A Landau-level droplet of 16 bosons at L = 37 with V₀ and V₂ repulsion: bounds from smaller clusters

16 bosons in the plane are restricted to one Landau level, with orbitals of angular momentum 0, 1, 2, … and total angular momentum L = 37, which leaves 18,928 states. A pair of relative angular momentum m (even) has the energy V_m = 1 at m = 0, 0.5 at m = 2 and 0 beyond. Bound the least interaction energy E.

Bounds are rounded outwards (lower ones down, upper ones up). Gaps come from the printed numbers.

The energy is Σ V_m n_m, where n_m ≥ 0 is the mean number of pairs with that m, so conditions on the n_m bound it from below. The m of the 120 pairs sum to 16/2 times the part of L that isn't in the centre of mass, so Σ m n_m ≤ 16·37/2 = 296, a mean m ≤ 37/15. The optimum, on the convex hull of V_m, is n₀ = 46 and n₄ = 74, with V₀ = 1 and V₄ = 0, so E ≥ 46·1 + 74·0 → 46.00.

The guiding-centre structure factor at wave number √x is a mean square. Averaged over directions, that says S(x) = 8 exp(x/2) + Σ n_m L_m(x) ≥ 0, with Laguerre's L_m. That optimum satisfies this at all 19 points tried, so nothing is gained.

Clusters give another bound. Let e_k(M) be the least energy of k particles with angular momentum M. Any k of the 16 have the same energy per pair as the whole, and a mean internal M ≤ 37(k − 1)/15, so the lower convex hull of e_k over all M ≤ 37 bounds that energy. Only M near the mean are listed, but the hull also takes in the others, bounded by diagonalization or by the hull for k − 1.
k = 3, mean M ≤ 74/15: for M = 0 to 9, e₃ ≥ 3, 3, 2.25, 1.875, 1.5, 1.125, 0.75, 0.7499, 0.7499, 0.2078. The one internal state at M = 0 has 3 V₀. The hull rests on M = 0 and 6, so E ≥ (120/3)·[(8/45)·3 + (37/45)·0.75] ≥ 46.00.
k = 4, mean M ≤ 37/5: for M = 3 to 12, e₄ ≥ 4.5, 4, 3.5, 3, 2.5, 2, 1.9999, 1.5463, 1.4878, 1.1506. The hull rests on M = 0 and 8, so E ≥ (120/6)·[(3/40)·6 + (37/40)·2] ≥ 46.00.
k = 5, mean M ≤ 148/15: for M = 5 to 14, e₅ ≥ 6.875, 6.25, 5.625, 5, 4.375, 3.75, 3.6486, 3.5615, 2.8103, 2.7419. The hull rests on M = 0 and 10, so E ≥ (120/10)·[(1/75)·10 + (74/75)·3.75] ≥ 46.00.
k = 6, mean M ≤ 37/3: for M = 8 to 17, e₆ ≥ 9, 8.25, 7.5, 6.75, 6, 5.9999, 5.3725, 4.9682, 4.6264, 4.6264. The hull rests on M = 12 and 15, so E ≥ (120/15)·[(8/9)·6 + (1/9)·4.9682] ≥ 47.08.
k = 7, mean M ≤ 74/5: for M = 10 to 19, e₇ ≥ 12.25, 11.375, 10.5, 9.625, 8.75, 8.7043, 8.1826, 7.4759, 7.2391, 6.7685. The hull rests on M = 14 and 17, so E ≥ (120/21)·[(11/15)·8.75 + (4/15)·7.4759] ≥ 48.05.

From above, the best single configuration, in the orbitals 2¹⁵ 7¹ (exponents are occupations), has n₀, n₂, …, n₁₄ ≈ 41.48, 30.00, 42.66, 0, 5.86, 0, 0, 0 and, from all its unrounded n_m, E ≤ 56.49. Diagonalization gives 39.10, 25.55, 46.07, 6.98, 2.12, 0.17, 0.004, 5×10⁻⁵ and E ≤ 51.88.
bound | largest matrix | E ≥ | gap/51.88 | time
pairs | 1 | 46.00 | 11% | –
pairs and S(x) | 1 | 46.00 | 11% | 30 ms
k = 3 | 12 | 46.00 | 11% | 8 ms
k = 4 | 34 | 46.00 | 11% | 7 ms
k = 5 | 70 | 46.00 | 11% | 10 ms
k = 6 | 1057 | 47.08 | 9.3% | 0.8 s
k = 7 | 364 | 48.05 | 7.4% | 60 ms

For L = 34 to 39, the best of these methods, rerun at each L (reaching k = 8, 7, 6, 7, 7 and 7, with clusters capped at 1,600 states), put E in [52.00, 54.94], [50.00, 53.27], [48.00, 52.48], [48.05, 51.88], [47.08, 50.63], [46.11, 49.84].